Weighted Anderson clusters for a spin-½ Heisenberg strip with three sites and three squares per cell

Each cell n ∈ ℤ has spins aₙ, bₙ and cₙ of length ½ (ħ = 1), and

H = Σₙ [aₙ·bₙ + aₙ·aₙ₊₁ + bₙ·bₙ₊₁ + bₙ·cₙ + cₙ·aₙ₊₁].

Bound the ground-state energy per cell, e, by sharing each coupling among its copies in a finite cluster, equally and then optimally.

Gaps and percentage ranges come from the printed, rounded bounds, and the ranges are rounded outwards (lower ends down, upper ends up).

If the translates of K add up to H, then e is at least K's lowest level. All bounds are verified and rounded outwards. On the consecutive sites a₁, b₁, c₁, a₂, b₂ (written a₁…b₂), equal shares give

K = (1/2) (a₁·b₁ + a₂·b₂) + a₁·a₂ + b₁·b₂ + b₁·c₁ + c₁·a₂.

The sectors of K begin at −(4 + √21)/4 ≈ −2.146 for total spin ½ (5 multiplets), −0.862 for 3/2 (4) and 1.25 for 5/2 (1). So e ≥ −2.146.

On a₁…a₃, equal shares give

K = (1/2) (a₁·b₁ + a₂·b₂ + a₁·a₂ + a₂·a₃ + b₁·c₁ + b₂·c₂ + c₁·a₂ + c₂·a₃) + b₁·b₂.

The sectors of K begin at −2.0281 for total spin ½ (14 multiplets), −1.517 for 3/2 (14), −0.452 for 5/2 (6) and 1.25 for 7/2 (1). So e ≥ −2.029.

The lowest multiplet has ⟨a₁·b₁⟩ = −0.350 and ⟨a₂·b₂⟩ = −0.317; ⟨a₁·a₂⟩ = −0.41 and ⟨a₂·a₃⟩ = −0.31; ⟨b₁·c₁⟩ = −0.350 and ⟨b₂·c₂⟩ = −0.312; ⟨c₁·a₂⟩ = −0.41 and ⟨c₂·a₃⟩ = −0.59. To first order, moving part of a positive coupling to a copy with a higher mean raises the level. Optimizing and rounding gives

K = 0.3 a₁·b₁ + 0.7 a₂·b₂ + 0.5 a₁·a₂ + 0.5 a₂·a₃ + b₁·b₂ + 0.5 b₁·c₁ + 0.5 b₂·c₂ + 0.8 c₁·a₂ + 0.2 c₂·a₃.

The sectors of K begin at −1.995 for total spin ½, −1.698 for 3/2, −0.614 for 5/2 and 1.25 for 7/2. So e ≥ −1.995.

Matrix-product states of bond dimension χ give e ≤ −1.576 (χ = 2), −1.756 (χ = 4), −1.785 (χ = 8), −1.79199 (χ = 16) and −1.793 (χ = 32 to 48). For 12 of the 26 clusters tried, picked by their results, the table has the lower bound with equal shares, that level's total spin, and the bound with optimized shares. A gap is the distance to −1.793 as a fraction of |e| ≈ 1.793.

cluster | spins | states | equal shares | total spin | gap | optimized | gap | time
a₁…b₂ | 5 | 32 | −2.146 | ½ | 20% | −2.146 | 20% | 0.01 s
a₁…c₂ | 6 | 64 | −2.178 | 0 | 21% | −2.146 | 20% | 0.02 s
a₁…a₃ | 7 | 128 | −2.029 | ½ | 13% | −1.995 | 11% | 0.04 s
a₁…b₃ | 8 | 256 | −2.027 | 0 | 13% | −1.917 | 6.9% | 0.1 s
b₁…a₄ | 9 | 512 | −1.945 | ½ | 8.5% | −1.883 | 5.0% | 0.1 s
a₁…a₄ | 10 | 1024 | −1.966 | 0 | 9.6% | −1.878 | 4.7% | 0.3 s
a₁…b₄ | 11 | 2048 | −1.919 | ½ | 7.0% | −1.853 | 3.3% | 0.2 s
b₁…c₄ | 11 | 2048 | −1.910 | ½ | 6.5% | −1.865 | 4.0% | 0.3 s
c₁…a₅ | 11 | 2048 | −1.910 | ½ | 6.5% | −1.865 | 4.0% | 0.3 s
a₁…c₄ | 12 | 4096 | −1.932 | 0 | 7.8% | −1.853 | 3.3% | 0.7 s
a₁…a₅ | 13 | 8192 | −1.895 | ½ | 5.7% | −1.838 | 2.5% | 2 s
a₁…b₅ | 14 | 16384 | −1.912 | 0 | 6.6% | −1.834 | 2.3% | 9 s

So −1.834 ≤ e ≤ −1.793. The lower bound comes from the row a₁…b₅, whose shares are listed below. Optimized, b₁…a₄ already beats the −1.895 of 13 spins with equal shares.

On a₁…b₅, the rounded shares below, listed from left to right, prove e ≥ −1.834. At the optimum, some state of the lowest level gives all copies of a term one mean. The means are uncertified.

term | copies' means at equal shares | new shares | common mean at the optimum | trial state
aₙ·bₙ | −0.42, −0.27, −0.33, −0.27, −0.42 | −0.01, 0.28, 0.46, 0.28, −0.01 | −0.334 | −0.334
aₙ·aₙ₊₁ | −0.46, −0.26, −0.33, −0.29 | 0.12, 0.37, 0.37, 0.14 | −0.314 | −0.297
bₙ·bₙ₊₁ | −0.29, −0.33, −0.26, −0.46 | 0.14, 0.37, 0.37, 0.12 | −0.314 | −0.297
bₙ·cₙ | −0.49, −0.46, −0.42, −0.42 | 0.03, 0.32, 0.44, 0.21 | −0.436 | −0.433
cₙ·aₙ₊₁ | −0.42, −0.42, −0.46, −0.49 | 0.21, 0.44, 0.32, 0.03 | −0.436 | −0.433

The classical energy is −1.25, so fluctuations deepen it by 43.4 to 46.8%. Linear spin-wave theory gives −1.7386, above [−1.834, −1.793].

With coupling J on cₙ·aₙ₊₁, the cluster a₁…a₃ has these rounded best shares. The upper bounds use χ ≤ 16.

J | equal-share bound | shares of aₙ·bₙ | aₙ·aₙ₊₁ | bₙ·cₙ | cₙ·aₙ₊₁ | e ≥ | e ≤
0.25 | −1.721 | 0.25, 0.75 | 0.5, 0.5 | 0.5, 0.5 | 0.25, 0 | −1.705 | −1.528
0.5 | −1.808 | 0.25, 0.75 | 0.5, 0.5 | 0.5, 0.5 | 0.5, 0 | −1.786 | −1.602
1.5 | −2.299 | 0.25, 0.75 | 0.5, 0.5 | 0.5, 0.5 | 1.25, 0.25 | −2.260 | −2.031
2 | −2.604 | 0.25, 0.75 | 0.5, 0.5 | 0.5, 0.5 | 1.5, 0.5 | −2.564 | −2.310